Electron capture from N⁶⁺ (n = 3) into Al¹²⁺ (n = 5)

An electron in ℝ³ has H = −½Δ − 13/r_A − 7/r_B in atomic units, with A and B fixed R apart. In ξ = (r_A+r_B)/R and η = (r_B−r_A)/R, the level 5dσ of AlN¹⁹⁺ has axial angular momentum m = 0, 2 nodes in ξ and 2 nodes in η, and 6fσ has one more in η (the names are those of the united atom). How close do their energies E come for 5 ≤ R ≤ 7?

Bounds are rounded outwards (lower ones down, upper ones up). Percentages and the tables' bounds on the gap come from the printed numbers.

A's n = 5 parabolic state with n₁ = 2, n₂ = 2 has E ≈ −169/50 − 7/R + 2100/(169R³), and B's n = 3 state with n₂ = 0 has E ≈ −49/18 − 13/R + 117/(7R²) − 936/(49R³). To order 1/R these uncertified curves meet at 6/(148/225) = 9.12, and with all their terms at 6.29. Their combinations have 2 + 0 = 2 or 3 nodes in η.

With E = −2p²/R², 2r_Ar_B(H−E) is the sum of X = −∂(ξ²−1)∂ + p²(ξ²−1) − 20Rξ on ξ > 1 and Y = −∂(1−η²)∂ + p²(1−η²) − 6Rη on |η| < 1. Both levels use X's third eigenvalue α, with Y's third or fourth β. Those never coincide, so 5dσ and 6fσ can't cross. As α + β grows with p and vanishes at a level, the level is above a trial energy exactly when α + β > 0 there. On Laguerre and Legendre series, X and Y are diagonal plus a sum of squares. Dropping the squares beyond a cut gives exact floors under α and β, and zeroing the coefficients beyond it gives ceilings.
At R = 6.072 and p = 9.108, 5dσ has α ≤ −51.320 and β ≤ 51.315, so α + β ≤ −0.005, and 6fσ has α ≥ −51.321 and β ≥ 51.326, so α + β ≥ 0.005. In Y, 82.96(1−η²) − 36.43η crests at η = −0.22 with the value 87.0, 35.7 above 5dσ's β ≈ 51.3, so the electron has to tunnel from B to A.

At 6.072, cuts at N Laguerre and L Legendre terms give:
N | L | 5dσ | 6fσ | apart by at least | time
4 | 7 | [−6.96, −4.48] | [−5.73, −3.94] | overlap | 6 ms
4 | 9 | [−4.81, −4.49] | [−4.54, −4.32] | overlap | 6 ms
4 | 11 | [−4.63, −4.49] | [−4.54, −4.47] | overlap | 7 ms
5 | 13 | [−4.5067, −4.5000] | [−4.5003, −4.4987] | overlap | 7 ms
5 | 15 | [−4.50059, −4.50021] | [−4.49997, −4.49961] | 0.00024 | 8 ms
6 | 17 | [−4.500285, −4.500282] | [−4.499682, −4.499679] | 0.0006 | 8 ms

From 5 to 7 the two trade places. The last column has each one's probability (uncertified) of being on B's side of the crest in Y's potential.
R | 5dσ | 6fσ | gap ≤ | on B
5 | [−4.812, −4.811] | [−4.729, −4.728] | 0.084 | >0.99, <0.01
6.06 | [−4.5031, −4.5030] | [−4.5021, −4.5020] | 0.0011 | 0.90, 0.10
6.068 | [−4.50117, −4.50116] | [−4.50050, −4.50049] | 0.00068 | 0.70, 0.30
6.072 | [−4.5002830, −4.5002829] | [−4.4996799, −4.4996798] | 0.000604 | 0.50, 0.50
6.075 | [−4.49967, −4.49966] | [−4.49903, −4.49902] | 0.00065 | 0.33, 0.67
6.08 | [−4.49870, −4.49869] | [−4.49789, −4.49788] | 0.00082 | 0.16, 0.84
7 | [−4.357, −4.356] | [−4.298, −4.297] | 0.060 | <0.01, >0.99

A table says nothing between its rows, but the product RE falls as R grows, by the virial theorem. So on a stretch [x, y] the gap is at least (y × 6fσ's floor at y − x × 5dσ's ceiling at x)/y. For instance,
on [6.904, 7], (6.904×4.369 − 7×4.298)/7 ≥ 0.0110;
on [6.819, 6.904], (6.819×4.381 − 6.904×4.317)/6.904 ≥ 0.0100;
on [6.743, 6.819], (6.743×4.392 − 6.819×4.334)/6.819 ≥ 0.00904;
on [6.07203, 6.07233], (6.07203×4.50027 − 6.07233×4.49961)/6.07233 ≥ 0.000437;
on [6.07173, 6.07203], (6.07173×4.50034 − 6.07203×4.49968)/6.07203 ≥ 0.000437;
on [6.07143, 6.07173], (6.07143×4.5004 − 6.07173×4.49974)/6.07173 ≥ 0.000437;
on [5.097, 5.187], (5.097×4.779 − 5.187×4.683)/5.187 ≥ 0.0130;
on [5, 5.097], (5×4.811 − 5.097×4.705)/5.097 ≥ 0.0144.
145 stretches prove a gap of at least 0.000400, 223 stretches (2.2 s) prove 0.000550, and 456 stretches (4.5 s) prove 0.000595. So the least gap is in [0.000595, 0.000604], which fixes it to 1.5%; its top end is 0.022% of N⁶⁺'s n = 3 binding energy.

The slopes of the two series differ by 6/R² − 33.4/R³ + 94.6/R⁴ = 0.0832 at R = 6.07. With that, Landau–Zener theory (no bound) gives even odds of capture in one passage at the radial speed π(0.000604)²/(2 ln 2 × 0.0832) = 9.9×10⁻⁶.